Ground state of a quantum graph with two independent loops and six Dirichlet ends

The wires are AB, AC, AG, CD, DE, EF, EG, FH, GH, BO, BO, CO, DO, FO, HO of length 1. On each, the Hamiltonian is −d²/dx². At an end marked O, ψ = 0. At the vertices A to H, ψ is continuous and its outgoing slopes add up to zero. Bound the lowest level λ₁.

Bounds are rounded outwards (lower ones down, upper ones up), and the tabulated energies are rounded up. Gaps come from the printed bounds.

The total length is 15, and every point has two routes to O that share no wire, so rearrangement onto an interval gives λ₁ ≥ π²/225 ≥ 0.0438.

The torsion function w solves −w″ = 1. Its vertex values, named after the vertices, obey Σ(own − neighbour's)/ℓ = Σℓ/2, summed over a vertex's wires, of lengths ℓ:

6A − 2B − 2C − 2G = 3
−2A + 6B = 3
−2A + 6C − 2D = 3
−2C + 6D − 2E = 3
−2D + 6E − 2F − 2G = 3
−2E + 6F − 2H = 3
−2A − 2E + 6G − 2H = 3
−2F − 2G + 6H = 3

So (A, B, C, D, E, F, G, H) = (240, 123, 188, 195, 268, 200, 280, 203)/86.

wire | ℓ | w, with x from the first end | maximum | ∫w | ∫w²
AB | 1 | 120/43 − 37x/43 − x²/2 | 120/43 at A | 2.194 | 4.97
AC | 1 | 120/43 − 9x/86 − x²/2 | 120/43 at A | 2.572 | 6.65
AG | 1 | 120/43 + 83x/86 − x²/2 | 3.256 at x = 83/86 | 3.107 | 9.67
CD | 1 | 94/43 + 25x/43 − x²/2 | 2.355 at x = 25/43 | 2.310 | 5.34
DE | 1 | 195/86 + 58x/43 − x²/2 | 134/43 at E | 2.775 | 7.76
EF | 1 | 134/43 − 25x/86 − x²/2 | 134/43 at E | 2.804 | 7.92
EG | 1 | 134/43 + 55x/86 − x²/2 | 3.321 at x = 55/86 | 3.269 | 10.69
FH | 1 | 100/43 + 23x/43 − x²/2 | 2.469 at x = 23/43 | 2.426 | 5.89
GH | 1 | 140/43 − 17x/43 − x²/2 | 140/43 at G | 2.891 | 8.43
BO | 1 | 123/86 − 40x/43 − x²/2 | 1.430 at B | 0.798 | 0.81
BO | 1 | 123/86 − 40x/43 − x²/2 | 1.430 at B | 0.798 | 0.81
CO | 1 | 94/43 − 145x/86 − x²/2 | 94/43 at C | 1.176 | 1.78
DO | 1 | 195/86 − 76x/43 − x²/2 | 2.267 at D | 1.217 | 1.91
FO | 1 | 100/43 − 157x/86 − x²/2 | 100/43 at F | 1.246 | 2.00
HO | 1 | 203/86 − 80x/43 − x²/2 | 2.360 at H | 1.264 | 2.06

For a positive function, the least value of −w″/w is a lower bound (Barta), so λ₁ ≥ 1/max w ≥ 0.3011. As a trial state, w gives λ₁ ≤ ∫w/∫w² ≈ 30.85/76.69, at most 0.4023.

Grounding one more vertex (ψ = 0 there) gives a lowest level of at most λ₂. The new torsion function peaks at 2.245 for A, 121/40 for B, 2.640 for C, 123/49 for D, 1.906 for E, 2.433 for F, 1.546 for G and 2.205 for H. With G grounded it has A = 60/47, B = 87/94, C = 66/47, D = 135/94, E = 66/47, F = 60/47, H = 87/94 and peaks on CD and on DE, so Barta gives λ₂ ≥ 0.646.

With more digits, the energy of w is 30.849/76.693 ≈ 0.40224, and its variance is 15/76.693 − 0.40224² ≈ 0.03379. Temple's bound is 0.40224 − 0.03379/(0.646 − 0.40224), so λ₁ ≥ 0.2636, no better than Barta's 0.3011. Each further step solves −v″ = w and replaces w by v. The table gives its energy and variance, and Temple's bound both with λ₂ ≥ 0.646 and with λ₂ ≥ 1.15, which an exact count of levels proves.

step | upper | variance | lower, with 0.646 | with 1.15 | smaller gap/upper | time so far
1 | 0.4023 | 0.0338 | 0.2636 | 0.3570 | 11% | <1 ms
2 | 0.394714 | 0.0004035 | 0.39310 | 0.39417 | 0.14% | 2 ms
3 | 0.39444873 | 2.1×10⁻⁵ | 0.394365 | 0.394420 | 0.0073% | 4 ms
4 | 0.3944286 | 1.9×10⁻⁶ | 0.3944210 | 0.3944260 | 0.00066% | 7 ms